4-state clock chain, with J₁ and J₂

An infinite chain has angles φ that are multiples of 90°. The energy is the sum over i of w = J₁·cos(φᵢ − φᵢ₋₁) + J₂·cos(φᵢ − φᵢ₋₂). Bound the least energy per site, E₀, over all sequences, for (J₁, J₂) = (4, 3) and (4, 5).

Only the turns φᵢ − φᵢ₋₁ matter. Write each as a digit, in units of 90°. A sequence is a walk v → v′ on 4 states, the last symbol, and w(x) is the cost of appending x. For any function u, u(v′) − u(v) telescopes, so E₀ ≥ min [w + u(v′) − u(v)] over all steps. Any cycle's mean cost is an upper bound, and the best u reaches the minimum mean cycle.

For (4, 3), no step is cheaper than appending 2 to 0, so E₀ ≥ −4 − 3 = −7. Let fₖ(v) = min [w + fₖ₋₁(v′)], with f₀ = 0, be the least cost of k steps from v.

v | w(0) | w(1) | w(2) | w(3) | f₁ | f₂ | f₃ | f₄
0 | 7 | 0 | −7 | 0 | −7 | −8 | −13 | −14
1 | 4 | −3 | −4 | 3 | −4 | −7 | −10 | −13
2 | 1 | 0 | −1 | 0 | −1 | −6 | −7 | −12
3 | 4 | 3 | −4 | −3 | −4 | −7 | −10 | −13

Cutting the walk into free pieces of k steps gives E₀ ≥ min fₖ/k = −7, −4, −13/3, −7/2. Karp's algorithm finds the cycle (1), which gives E₀ ≤ −3, leaving gaps of 40%, 10%, 13%, 5.0%. Gaps are relative to the full range of the energy per site, from the minimum to the maximum mean cycle, 10. Take u = min [fₖ + 3k] over k = 0 to 4. Then no excess Δ = w + u(v′) − u(v) + 3 is negative:

v | u | Δ(0) | Δ(1) | Δ(2) | Δ(3)
0 | −4 | 10 | 6 | 0 | 6
1 | −1 | 4 | 0 | 0 | 6
2 | 0 | 0 | 2 | 2 | 2
3 | −1 | 4 | 6 | 0 | 0

Δ vanishes along 1 → 1, which repeats (1), so E₀ = −J₂ = −3. The only other such cycles, (3) and (02), share no state with it or each other, so there is no residual entropy. Now vary J₁ alone. As E₀ is concave, certificates at the crossings and limits (not shown) prove the whole table.

a ground state | E₀ | range
(0) | 3 + J₁ | J₁ ≤ −6
(1) | −3 | −6 ≤ J₁ ≤ 6
(2) | 3 − J₁ | J₁ ≥ 6

For (4, 5), no step is cheaper than appending 2 to 0, so E₀ ≥ −4 − 5 = −9.

v | w(0) | w(1) | w(2) | w(3) | f₁ | f₂ | f₃ | f₄
0 | 9 | 0 | −9 | 0 | −9 | −10 | −19 | −20
1 | 4 | −5 | −4 | 5 | −5 | −10 | −15 | −20
2 | −1 | 0 | 1 | 0 | −1 | −10 | −11 | −20
3 | 4 | 5 | −4 | −5 | −5 | −10 | −15 | −20

So E₀ ≥ min fₖ/k = −9, −5, −19/3, −5. Karp's algorithm finds the cycle (1), which gives E₀ ≤ −5, leaving gaps of 29%, 0, 9.5%, 0. Gaps are relative to the full range, 14. Take u = min [fₖ + 5k] over k = 0 to 4. Then no excess Δ = w + u(v′) − u(v) + 5 is negative:

v | u | Δ(0) | Δ(1) | Δ(2) | Δ(3)
0 | −4 | 14 | 9 | 0 | 9
1 | 0 | 5 | 0 | 1 | 10
2 | 0 | 0 | 5 | 6 | 5
3 | 0 | 5 | 10 | 1 | 0

Δ vanishes along 1 → 1, which repeats (1), so E₀ = −J₂ = −5. The only other such cycles, (3) and (02), share no state with it or each other, so there is no residual entropy. Now vary J₁ alone.

a ground state | E₀ | range
(0) | 5 + J₁ | J₁ ≤ −10
(1) | −5 | −10 ≤ J₁ ≤ 10
(2) | 5 − J₁ | J₁ ≥ 10